The saturation field of the Hubbard model on a chain with triangles, four-rings and four sites per cell

Spin-½ electrons move on an infinite one-dimensional lattice with sites A, B, C and D in each cell. Each cell's bonds, with the far end's cell offset in brackets, are of four types:
  α: A–B, A–D
  β: A–C
  γ: B–D
  δ: A–D(1), B–A(1)
Coordination numbers are 5 for A, 3 for B and D, and 1 for C.

  H = −Σ_bonds t T_ij + Σ_sites U d_i,

with T_ij = Σ_σ (c†_iσ c_jσ + h.c.), n_i = n_i↑ + n_i↓ and d_i = n_i↑ n_i↓. Here t = 1 and U = 5. There is n = 1 electron per site. A field adds −ω times the total Sᶻ. What is the least ω = ω_c at which the state with all spins up is a ground state?

Bounds are rounded outwards (lower ones down, upper ones up), and Lanczos's values of Δ up. Percentages come from the printed bounds.

A lower bound on ω_c. The polarized state cannot hop, and is an eigenstate of H with energy 0 per site. If one flipped spin changes H by Δ, a dilute gas of them wins for ω < −Δ. Apply 2 S⁻_A − S⁻_B − S⁻_D, summed over the cells R with phase exp(ikR) at k = 0. Lanczos's recursion from this state has the diagonal elements 0, 5, 1065/217, ≈4.9371, ≈4.9753 and squared couplings 40/3, 217/15, ≈7.9738, ≈9.0065. Numbers marked ≈ are rounded from exact fractions, which the later steps use. Two vectors give Δ = 2.5 − √(6.25 + 40/3) ≤ −1.9253, and further ones −2.4380, −2.5332 and −2.5544.
A larger basis has every configuration, up to translation, that H reaches in a few steps from a flip within one site. With 144 of them, the lowest Δ is about −2.561 at k = 0, −2.547 at π/6, −2.497 at π/3, −2.397 at π/2, −2.238 at 2π/3, −2.031 at 5π/6 and −1.867 at π. At k = 0 the proved bounds are:
steps | configurations | ω_c is at least
1 | 16 | 2.0040
2 | 38 | 2.4886
3 | 58 | 2.5505
4 | 80 | 2.5598
6 | 122 | 2.5611
Going on to 250 configurations adds nothing at this precision.
The flip can also fall apart. A hole at k = π/6 changes H by at most −2.6168, and a distant down electron at k = 0 by at most 1.5061, so ω_c ≥ 1.1107, which is no better.

An upper bound. Spread the terms of one cell of H − ωSᶻ − μ Σ n_i over equivalent places in a cluster operator h, or in several (I, II, …). The whole is then a positive sum of symmetric copies of these, so if all spins up is lowest in each, it is an exact ground state. The table has the least ω for which this was proved, with each type of term's total shared equally and with the shares optimized. In equal sharing, each of several clusters counts once for every symmetric copy that it has per cell. The equivalent sites are B ~ D. Sites are named by position, so B1 is site B of cell 1.
row | sites | bonds | equal weights | optimized | excess over 2.5611 | seconds
(a) | A0 C0; A0 B0; B0 D0; A0 D1 | 1β; 1α; 1γ; 1δ | 5.640 | 4.868 | 90% | 0.1
(b) | A0 B0 D0; A0 C0 D1 | 2α 1γ; 1β 1δ | 4.621 | 3.715 | 45% | 0.2
(c) | A0 B0 C0; A0 B1 D1 | 1α 1β; 1γ 1δ | 5.240 | 4.468 | 74% | 0.2
(d) | A0 B0 C0 D0; A0 B0 D0 D1 | 2α 1β 1γ; 2α 1γ 1δ | 5.280 | 3.363 | 31% | 0.4
(e) | A0 B0 D0 A1; A0 B0 C0 D0 | 2α 1γ 1δ; 2α 1β 1γ | 6.022 | 3.259 | 27% | 0.4
(f) | A0 B0 C0 D0 D1 | 2α 1β 1γ 1δ | 3.762 | 3.286 | 28% | 0.2
(g) | A0 B0 C0 D0 A1 | 2α 1β 1γ 1δ | 4.227 | 3.198 | 25% | 0.3
(h) | A0 B0 C0 D0 A1 D1 | 3α 1β 1γ 2δ | 3.574 | 2.994 | 17% | 0.9
(i) | A0 A1 B1 C1 D1 A2 | 2α 1β 1γ 2δ | 3.989 | 3.011 | 18% | 0.7
(j) | A0 B0 C0 D0 A1 B1 D1 | 4α 1β 2γ 2δ | 3.750 | 2.900 | 13% | 3
(k) | A0 B0 A1 B1 C1 D1 D2 | 3α 1β 1γ 3δ | 3.760 | 2.838 | 11% | 3

Row (a), with sites numbered from 1 as listed, has bonds β 12 in I, α 12 in II, γ 12 in III and δ 12 in IV. At ω = 4.87 and μ = 2.5, take
  h on I = −T_12 − 0.018 d_1 + 5 d_2 + 0.009 n_1 − 2.5 n_2 − 0.424 Sᶻ_1 − 4.87 Sᶻ_2.
  h on II = −2 T_12 + 2.21 d_1 + 4.456 d_2 − 1.292 n_1 − 2.415 n_2 − 2.223 Sᶻ_1 − 3.246 Sᶻ_2.
  h on III = −T_12 + 1.687(d_1 + d_2)/2 − 0.843(n_1 + n_2)/2 − 3.247(Sᶻ_1 + Sᶻ_2)/2.
  h on IV = −2 T_12 + 2.808 d_1 + 3.857 d_2 − 1.217 n_1 − 1.742 n_2 − 2.223 Sᶻ_1 − 3.247 Sᶻ_2.
All spins up has −5.138, −6.4415, −2.4665 and −5.694. With Sᶻ lower by ½, 1, 3/2, … the lowest levels exceed that by about 0.0004, 0.0009, 4.21, 5.29 on I; 0.69, 0.001, 3.56, 5.47 on II; 0.23, 0.001, 1.86, 3.25 on III; 0.78, 0.001, 3.58, 5.47 on IV. So ω_c ≤ 4.87. The table's 4.868 has a separate certificate, not shown, with less rounded coefficients.

Row (b) has bonds α 12 13, γ 23 in I and β 12, δ 13 in II. At ω = 3.72 and μ = 2.046, take
  h on I = −2(T_12 + T_13)/2 − T_23 + 3.991 d_1 + 3.686(d_2 + d_3)/2 − 2.093 n_1 − 1.267(n_2 + n_3)/2 − 1.387 Sᶻ_1 − 3.802(Sᶻ_2 + Sᶻ_3)/2.
  h on II = −T_12 − 2 T_13 + 1.009 d_1 + 6.314 d_3 + 5 d_2 + 0.047 n_1 − 2.825 n_3 − 2.046 n_2 − 2.333 Sᶻ_1 − 3.638 Sᶻ_3 − 3.72 Sᶻ_2.
All spins up has −5.9545 and −9.6695. The levels exceed that by about 0.29, 0.002, 0.24, 1.46, 3.70, 5.19 on I; 0.002, 0.005, 2.91, 3.84, 7.03, 9.69 on II. So ω_c ≤ 3.72. The table's 3.715 has a separate certificate.

Row (g) has bonds α 12 14, β 13, γ 24, δ 25. At ω = 3.2 and μ = 2.235, take
  h = −1.287 T_12 − 0.713 T_14 − T_13 − T_24 − 2 T_25 + 3.393 d_1 + 1.607 d_5 + 9.101 d_2 + 0.899 d_4 + 5 d_3 − 1.463 n_1 − 0.772 n_5 − 4.549 n_2 + 0.079 n_4 − 2.235 n_3 − 1.569 Sᶻ_1 − 1.631 Sᶻ_5 − 5.195 Sᶻ_2 − 1.205 Sᶻ_4 − 3.2 Sᶻ_3.
All spins up has −15.34. The levels exceed that by about 0.17, 0.001, 0.003, 0.37, 1.12, 2.09, 4.56, 5.72, 11.00, 12.80. So ω_c ≤ 3.2. The table's 3.198 has a separate certificate.

Row (h) has bonds α 12 14 56, β 13, γ 24, δ 16 25. At ω = 3 and μ = 2.276, take
  h = −1.068 T_12 − 0.823 T_14 − 0.109 T_56 − T_13 − T_24 − 1.129 T_16 − 0.871 T_25 + 5.085 d_1 − 0.085 d_5 + 6.043 d_2 + 1.824 d_4 + 2.133 d_6 + 5 d_3 − 2.251 n_1 − 0.025 n_5 − 2.846 n_2 − 0.411 n_4 − 1.295 n_6 − 2.276 n_3 − 2.264 Sᶻ_1 − 0.736 Sᶻ_5 − 2.881 Sᶻ_2 − 1.282 Sᶻ_4 − 1.837 Sᶻ_6 − 3 Sᶻ_3.
All spins up has −15.104. The levels exceed that by about 0.002, 0.003, 0.006, 0.20, 1.03, 1.45, 3.15, 4.12, 6.18, 7.58, 10.64, 12.00. So ω_c ≤ 3. The table's 2.994 has a separate certificate.

Row (k) is best, and equal weights reach only 3.574. Result: 2.5611 ≤ ω_c ≤ 2.838. So no larger complex can lie more than 0.2769 per flip below the best of the trial states. The upper bound comes from row (k), by a separate certificate that is not shown.